Testing six moments of three qubits

X, Y, Z are Pauli matrices. Does any state have these means?
  (a) ⟨Z₁⟩ = −0.2, ⟨Z₃⟩ = 0.1, ⟨X₁X₃⟩ = 0.7, ⟨Y₁Y₂⟩ = 0.2, ⟨Y₁Y₃⟩ = 0.4, ⟨Z₁Y₂Y₃⟩ = −0.9
  (b) ⟨Z₁⟩ = 0.4, ⟨Z₃⟩ = 0.9, ⟨X₁X₃⟩ = 0.5, ⟨Y₁Y₂⟩ = 0.2, ⟨Y₁Y₃⟩ = −0.1, ⟨Z₁Y₂Y₃⟩ = 0
  (c) ⟨Z₁⟩ = −0.4, ⟨Z₃⟩ = 0.6, ⟨X₁X₃⟩ = −0.6, ⟨Y₁Y₂⟩ = 0.4, ⟨Y₁Y₃⟩ = 0.2, ⟨Z₁Y₂Y₃⟩ = −0.8
  (d) ⟨Z₁⟩ = −0.9, ⟨Z₃⟩ = −0.3, ⟨X₁X₃⟩ = −0.5, ⟨Y₁Y₂⟩ = 0.1, ⟨Y₁Y₃⟩ = 0.1, ⟨Z₁Y₂Y₃⟩ = −0.3

(a) For A = x₁·Z₁ + x₂·X₁X₃ + x₃·iY₁X₃ + x₄·iY₂X₃ + x₅·Z₁Z₃ with real x, every state has ⟨A†A⟩ = xᵀMx ≥ 0. Here Mᵢⱼ is the real part of ⟨Oᵢ†Oⱼ⟩, for the operators O in A:
  M₁₁ = 1; M₁₂ = 0; M₁₃ = ⟨X₁X₃⟩; M₁₄ = 0; M₁₅ = ⟨Z₃⟩
  M₂₂ = 1; M₂₃ = −⟨Z₁⟩; M₂₄ = 0; M₂₅ = −⟨Y₁Y₃⟩
  M₃₃ = 1; M₃₄ = ⟨Y₁Y₂⟩; M₃₅ = 0
  M₄₄ = 1; M₄₅ = −⟨Z₁Y₂Y₃⟩
  M₅₅ = 1
With the given numbers, M = [[1, 0, 0.7, 0, 0.1], [0, 1, 0.2, 0, −0.4], [0.7, 0.2, 1, 0.2, 0], [0, 0, 0.2, 1, 0.9], [0.1, −0.4, 0, 0.9, 1]]. No principal 2 × 2 minor is negative. Completing squares,
  10xᵀMx = (2/5)(5x₂ + x₃ − 2x₅)² + (1/10)(10x₁ + 7x₃ + x₅)² + (1/10)(2x₃ + 10x₄ + 9x₅)² + (1/20)(−17x₃ + 2x₅)² − (203/20)x₃².

The squared forms are independent, so a negative coefficient makes xᵀMx negative for some x, and no state has these means. For example, A = Z₁ − X₁X₃ − iY₁X₃ + 3iY₂X₃ − 3Z₁Z₃ demands 21 − 2⟨X₁X₃⟩ − 6⟨Z₃⟩ − 2⟨Z₁⟩ − 6⟨Y₁Y₃⟩ − 6⟨Y₁Y₂⟩ + 18⟨Z₁Y₂Y₃⟩ ≥ 0, but 21 − 2·0.7 − 6·0.1 − 2·(−0.2) − 6·0.4 − 6·0.2 + 18·(−0.9) = −0.4.

(b) With the given numbers, M = [[1, 0, 0.5, 0, 0.9], [0, 1, −0.4, 0, 0.1], [0.5, −0.4, 1, 0.2, 0], [0, 0, 0.2, 1, 0], [0.9, 0.1, 0, 0, 1]]. Completing squares,
  10xᵀMx = (2/5)(x₃ + 5x₄)² + (1/10)(10x₁ + 5x₃ + 9x₅)² + (1/10)(10x₂ − 4x₃ + x₅)² + (1/180)(−41x₃ + 18x₅)² − (691/180)x₃².

No state has these means: A = 2Z₁ − iY₁X₃ − 2Z₁Z₃ demands 9 − 4⟨X₁X₃⟩ − 8⟨Z₃⟩ ≥ 0, but 9 − 4·0.5 − 8·0.9 = −0.2.

(c) With the given numbers, M = [[1, 0, −0.6, 0, 0.6], [0, 1, 0.4, 0, −0.2], [−0.6, 0.4, 1, 0.4, 0], [0, 0, 0.4, 1, 0.8], [0.6, −0.2, 0, 0.8, 1]]. Completing squares,
  5xᵀMx = (1/5)(5x₁ − 3x₃ + 3x₅)² + (1/5)(5x₂ + 2x₃ − x₅)² + (1/5)(2x₃ + 5x₄ + 4x₅)² + (1/40)(8x₃ + 3x₅)² − (17/40)x₅².

No state has these means: A = 2Z₁ − X₁X₃ + iY₁X₃ + iY₂X₃ − 2Z₁Z₃ demands 11 + 4⟨X₁X₃⟩ − 8⟨Z₃⟩ + 2⟨Z₁⟩ − 4⟨Y₁Y₃⟩ + 2⟨Y₁Y₂⟩ + 4⟨Z₁Y₂Y₃⟩ ≥ 0, but 11 + 4·(−0.6) − 8·0.6 + 2·(−0.4) − 4·0.2 + 2·0.4 + 4·(−0.8) = −0.2.

(d) With the given numbers, M = [[1, 0, −0.5, 0, −0.3], [0, 1, 0.9, 0, −0.1], [−0.5, 0.9, 1, 0.1, 0], [0, 0, 0.1, 1, 0.3], [−0.3, −0.1, 0, 0.3, 1]]. Completing squares,
  10xᵀMx = (1/10)(10x₁ − 5x₃ − 3x₅)² + (1/10)(10x₂ + 9x₃ − x₅)² + (1/10)(x₃ + 10x₄ + 3x₅)² + (1/10)(−x₃ + 9x₅)² − (4/5)x₃².

No state has these means: A = Z₁ − 2X₁X₃ + 2iY₁X₃ demands 9 + 4⟨X₁X₃⟩ + 8⟨Z₁⟩ ≥ 0, but 9 + 4·(−0.5) + 8·(−0.9) = −0.2.